Certified bond orders and charges of a C₁₂H₁₂ non-Kekulé diradical with one pentagon in the Hubbard model

The molecule is C₁₂H₁₂, with the SMILES [CH2]C=C1C=CC(C=C)=C1C([CH2])=C. Its 12 carbons, numbered in that order, have one π orbital each, and the 12 bonds are 1–2–…–8, 9–10–11, 3–9, 6–9 and 10–12. The Hamiltonian is H = −t Σ hᵢⱼ + U Σ nᵢ↑nᵢ↓, where hᵢⱼ = Σσ (c†ᵢσ cⱼσ + h.c.) hops along a bond. Here t = 1 and U = 2, so energies are in units of t.

Consider the lowest state of this finite lattice model with 12 π electrons and total spin S = Sᶻ = 0, or the equal mixture if there are several. We bound its expectation values of 12 local operators X, such as h₄₅, n₉, n₁₁↑n₁₁↓ and S₁·S₂. A bond's order is ⟨hᵢⱼ⟩/2.

Bounds are rounded outwards (lower ones down, upper ones up, after a tiny safety margin that can shift even round values). Ratios and percentages come from the printed numbers.

The Hückel levels are −2.384, −1.578, −1.532, −1, −0.452, −0.347, 0, 0.722, 1, 1.463, 1.879 and 2.228, so 12 free electrons close a shell below a gap of 0.347. Atom by atom, the frontier orbitals are (0.46, 0.16, −0.41, −0.30, 0.30, 0.41, −0.16, −0.46, 0, 0, 0, 0) at −0.347 and (0, 0, 0, 0, 0, 0, 0, 0, 0, 0, 0.71, −0.71) at 0. A Lanczos vector of spin 0 over 853,776 determinants shows that the lowest singlet has ⟨H⟩ ≤ −9.4880, against −8.7700 for the best determinant found, a correlation energy of 0.7180. So that singlet's ⟨X⟩ lies between the least and greatest values over all moments that obey its ceiling on ⟨H⟩, make ⟨A†B⟩ a positive semidefinite matrix, and have ⟨A†Z⟩ = 0 for Z = Σnᵢ − 12 and the total Sᶻ and S⁺. They are also invariant under spin rotations and the four permutations of the atoms that preserve H. A and B run over 1, cᵢσ, nᵢ, nᵢ↑nᵢ↓, cᵢ↑cᵢ↓ and the spins Sᵢ and the families below, together with adjoints, spin-rotated images and i ↔ j.

level | added | moments | ⟨H⟩ ≥ | room under the ceiling | room/correlation energy | seconds for all X
1 | nᵢ↓cᵢ↑ on the 12 atoms | 324 | −10.3386 | 0.8506 | 118% | 3.6
2 | Sᶻᵢcⱼ↑ + S⁻ᵢcⱼ↓ on the 12 bonds | 642 | −9.8790 | 0.3910 | 54% | 13
3 | Sᶻᵢcₖ↑ + S⁻ᵢcₖ↓ on the 16 pairs i, k two bonds apart; c†ᵢσ cⱼσ′ and cᵢσ cⱼσ′ on the 12 bonds | 1636 | −9.7041 | 0.2161 | 30% | 110
4 | stationarity conditions, ⟨[H, A†B]⟩ = 0, true of any eigenstate, for A and B of the form cᵢ↑ or nᵢ↓cᵢ↑ | 1706 | −9.6975 | 0.2095 | 29% | 140

Each end of each interval on ⟨X⟩ has its own verified certificate.

X | free electrons | level 1 | level 2 | level 3 | level 4 | symmetry-averaged trial state
h₁₂ | 1.785 | [0.60, 1.98] | [0.91, 1.90] | [1.072, 1.818] | [1.191, 1.701] | 1.499
h₂₃ | 0.868 | [0.08, 1.62] | [0.36, 1.45] | [0.521, 1.344] | [0.665, 1.185] | 0.974
h₃₄ | 1.155 | [0.10, 1.75] | [0.34, 1.59] | [0.471, 1.474] | [0.601, 1.386] | 0.767
h₄₅ | 1.368 | [−0.14, 1.98] | [0.30, 1.89] | [0.543, 1.800] | [0.660, 1.672] | 1.529
h₉,₁₀ | 0.759 | [−0.36, 1.72] | [0.06, 1.54] | [0.273, 1.401] | [0.470, 1.211] | 0.766
h₄₅ − h₉,₁₀ | 0.609 | [−1.28, 1.95] | [−0.80, 1.53] | [−0.539, 1.306] | [−0.314, 1.062] | 0.763
n₁ | 1.107 | [0.54, 1.44] | [0.69, 1.29] | [0.765, 1.213] | [0.894, 1.082] | 0.966
n₉ | 1.156 | [0.38, 1.66] | [0.59, 1.49] | [0.700, 1.374] | [0.829, 1.206] | 1.073
n₉↑n₉↓ | 0.334 | [−0.01, 0.69] | [0.00, 0.54] | [0.032, 0.441] | [0.073, 0.341] | 0.228
n₁₁↑n₁₁↓ | 0.071 | [−0.01, 0.43] | [0.00, 0.29] | [0.012, 0.233] | [0.033, 0.195] | 0.111
S₁·S₂ | −0.299 | [−0.70, 0.70] | [−0.59, −0.15] | [−0.538, −0.205] | [−0.474, −0.260] | −0.378
S₃·S₄ | −0.125 | [−0.68, 0.68] | [−0.47, 0.08] | [−0.388, 0.024] | [−0.351, 0.014] | −0.073

No level proves that bond 4–5 has a higher order than 9–10, that the interaction raises ⟨n₁₁↑n₁₁↓⟩, that the interaction lowers ⟨S₁·S₂⟩, that atom 9 has a negative π charge or that atom 1 has a positive π charge, as in the trial state. Subtracting level 4's intervals of h₄₅ and h₉,₁₀ would give [−0.551, 1.202], 1.27 times as wide as bounding the difference itself. Stationarity narrows the intervals by 11% for S₃·S₄ up to 58% for n₁.

A worse trial state raises the ceiling. At level 3 the interval for h₉,₁₀ then grows like this:

ceiling raised by | room | interval | width/√room
0 | 0.2161 | [0.273, 1.401] | 2.4
0.2 | 0.4161 | [0.033, 1.574] | 2.4
0.6 | 0.8161 | [−0.314, 1.776] | 2.3
3 | 3.2161 | [−1.467, 2.001] | 1.9

From the first row to the third, the width goes as the room to the power 0.46, near the ½ expected if the least energy at fixed ⟨X⟩ is quadratic in ⟨X⟩.